Slowest relaxation of a stirred mixture of 4 species

N particles react by
2A ⇌ A + B, k = 2 forward, 1 back
A + B ⇌ 2B, k = 6 forward, 3 back
A + C ⇌ A + D, k = 2 forward, 3 back
A + D ⇌ B + C, k = 9 forward, 3 back
A + D ⇌ B + D, k = 2 forward, 1 back
2C ⇌ C + D, k = 2 forward, 3 back
2C ⇌ 2D, k = 12 forward, 27 back
at rates k·nn′/N, or k·n(n − 1)/N for like reactants. Bound the master equation's least nonzero decay rate Δ, over all compositions, as N → ∞.

All bounds are rounded outwards (lower ones down, upper ones up). The percentage width comes from the printed bounds.

Write dp/dt = −Hp/N. Detailed balance holds at A:B:C:D = 1:2:3:2, so H is similar to a sum of positive terms hᵢⱼ, one for each pair of particles. It conserves n(C) + n(D). Two particles: H = [[4,−1,0], [−4,7,−6], [0,−6,6]] on AA,AB,BB; H = [[2,−3,0,0], [−2,14,−3,−1], [0,−9,3,0], [0,−2,0,1]] on AC,AD,BC,BD; H = [[28,−3,−54], [−4,3,0], [−24,0,54]] on CC,CD,DD. So a pair term has norm at most 79.328.

Upper bounds. The fractions obey a′ = −2a² − 5ab − 11ad + 3b² + 3bc + bd, b′ = 2a² + 5ab + 11ad − 3b² − 3bc − bd, c′ = −2ac + 12ad − 3bc − 26c² + 3cd + 54d², d′ = 2ac − 12ad + 3bc + 26c² − 3cd − 54d². Near an equilibrium, linear observables are eigenfunctions up to an error of order 1/√N, so each nonzero eigenvalue x of the linearized dynamics is at least Δ. Among the species present, its matrix is minus the Jacobian. For absent species it is instead minus the rate matrix of one such particle in that background, which counts as lost when a reaction leaves two of them. A search for equilibria with low x gave these examples. By composition A:B:C:D,
1:2:0:0 has [[14,−7,0,0], [−14,7,0,0], [0,0,8,−12], [0,0,−8,12]]/3, x²(3x − 20)(x − 7) = 0, so Δ ≤ 20/3.
0:0:3:2 has [[22,−11,0,0], [−22,11,0,0], [0,0,150,−225], [0,0,−150,225]]/5, x²(5x − 33)(x − 75) = 0, so Δ ≤ 33/5.
1:2:3:2 has [[36,−18,−6,9], [−36,18,6,−9], [−18,9,158,−237], [18,−9,−158,237]]/8, x²(64x² − 3592x + 20925) = 0, so Δ ≤ 6.603.
1:2:6:4 has [[58,−29,−6,9], [−58,29,6,−9], [−36,18,308,−462], [36,−18,−308,462]]/13, x²(169x² − 11141x + 66180) = 0, so Δ ≤ 6.602.

Lower bounds. H² sums products of pair terms that coincide (≥ 0), share one particle (T) or are disjoint (R ≥ 0). If T + tR ≥ κH for n particles and some fixed t, averaging over the n-subsets of N particles gives T + tR(n − 3)/(N − 3) ≥ κH(N − 2)/(n − 2). For large N the left side is at most H², so Δ ≥ κ/(n − 2). For n = 3, κ is the least generalized eigenvalue away from the zero mode. On the classes of connected states on which H acts:
AAA,AAB,ABB,BBB: H = [[12,−2,0,0], [−12,18,−8,0], [0,−16,20,−18], [0,0,−12,18]], T = [[108,−38,10,0], [−228,278,−204,126], [120,−408,494,−450], [0,168,−300,324]], 4κ³ − 163κ² + 1789κ − 5364 = 0, κ = 4.987
AAC,AAD,ABC,ABD,BBC,BBD: H = [[8,−6,−1,0,0,0], [−4,32,−3,−2,0,0], [−4,−18,12,−3,−6,0], [0,−8,−2,22,−6,−8], [0,0,−6,−9,12,0], [0,0,0,−8,0,8]], T = [[52,−126,0,12,0,0], [−84,636,−73,−73,30,10], [0,−438,109,27,−66,18], [32,−292,18,301,−90,−132], [0,180,−66,−135,90,54], [0,40,12,−132,36,50]], κ = −2.411
ACC,ACD,ADD,BCC,BCD,BDD: H = [[32,−6,−54,0,0,0], [−8,19,−6,−6,−1,0], [−24,−2,82,0,−3,−2], [0,−9,0,34,−3,−54], [0,−2,−18,−4,7,0], [0,0,−4,−24,0,56]], T = [[256,−57,−1692,18,165,108], [−76,215,−276,−212,16,330], [−752,−92,3420,72,−214,−246], [36,−318,324,354,−30,−432], [440,32,−1284,−40,57,18], [96,220,−492,−192,6,222]], κ = −15.37
CCC,CCD,CDD,DDD: H = [[84,−6,−54,0], [−12,34,−6,−162], [−72,−4,60,0], [0,−24,0,162]], T = [[4740,−306,−3312,972], [−612,3006,54,−18468], [−4416,36,3258,0], [288,−2736,0,17496]], 16κ³ − 2855κ² + 131625κ − 1147500 = 0, κ = 11.32
That proves nothing.
For n = 4, t = 1, κ is the least generalized eigenvalue away from the zero mode. On the classes of connected states on which H acts:
AAAA,AAAB,AABB,ABBB,BBBB: H = [[24,−3,0,0,0], [−24,33,−10,0,0], [0,−30,38,−21,0], [0,0,−28,39,−36], [0,0,0,−18,36]], T + R = [[528,−138,24,0,0], [−1104,1134,−588,192,0], [576,−1764,1884,−1350,720], [0,768,−1800,2274,−2232], [0,0,480,−1116,1512]], κ = 10.96
the 8 states connected to AAAC: κ = 1.448
the 9 states connected to AACC: κ = −8.028
the 8 states connected to ACCC: κ = −0.02249
CCCC,CCCD,CCDD,CDDD,DDDD: H = [[168,−9,−54,0,0], [−24,93,−12,−162,0], [−144,−12,94,−9,−324], [0,−72,−4,171,0], [0,0,−24,0,324]], T + R = [[23664,−1422,−9612,1944,17496], [−3792,14334,−144,−29376,3888], [−25632,−144,18180,−810,−108864], [2304,−13056,−360,28242,0], [3456,288,−8064,0,87480]], κ = 28.33
That proves nothing.

Lower bounds on Δ as n grows. Knabe's version uses only the n-particle gap ε and the pair term's norm, and the other columns are κ/(n − 2):
n | largest matrix | gap ε of H ≥ | Knabe (ε − 79.328)/(n − 2) | t = 0 | t = 1 | t = 100 | seconds
3 | 6 | 5.452 | none | fails (≈ −15) | fails (≈ −15) | fails (≈ −15) | 0.03
4 | 9 | 10.36 | none | fails (≈ −5.3) | fails (≈ −4.0) | fails (≈ −2.4) | 0.03
5 | 12 | 15.66 | none | fails (≈ −1.4) | fails (≈ −0.044) | 0.862 | 0.05
7 | 20 | 26.78 | none | 1.68 | 2.87 | 3.43 | 0.08
10 | 36 | 44.19 | none | 3.23 | 4.18 | 4.71 | 0.1
15 | 72 | 74.22 | none | 4.10 | 4.85 | 5.20 | 0.3
25 | 182 | 136.1 | 2.46 | 4.49 | 5.41 | 5.63 | 2

So 5.63 ≤ Δ ≤ 33/5, a width of 15% of the upper bound. A worst state (uncertified) at n = 25, t = 100 has mean composition 33:63:2:2%, against 0:0:60:40% for the best equilibrium above.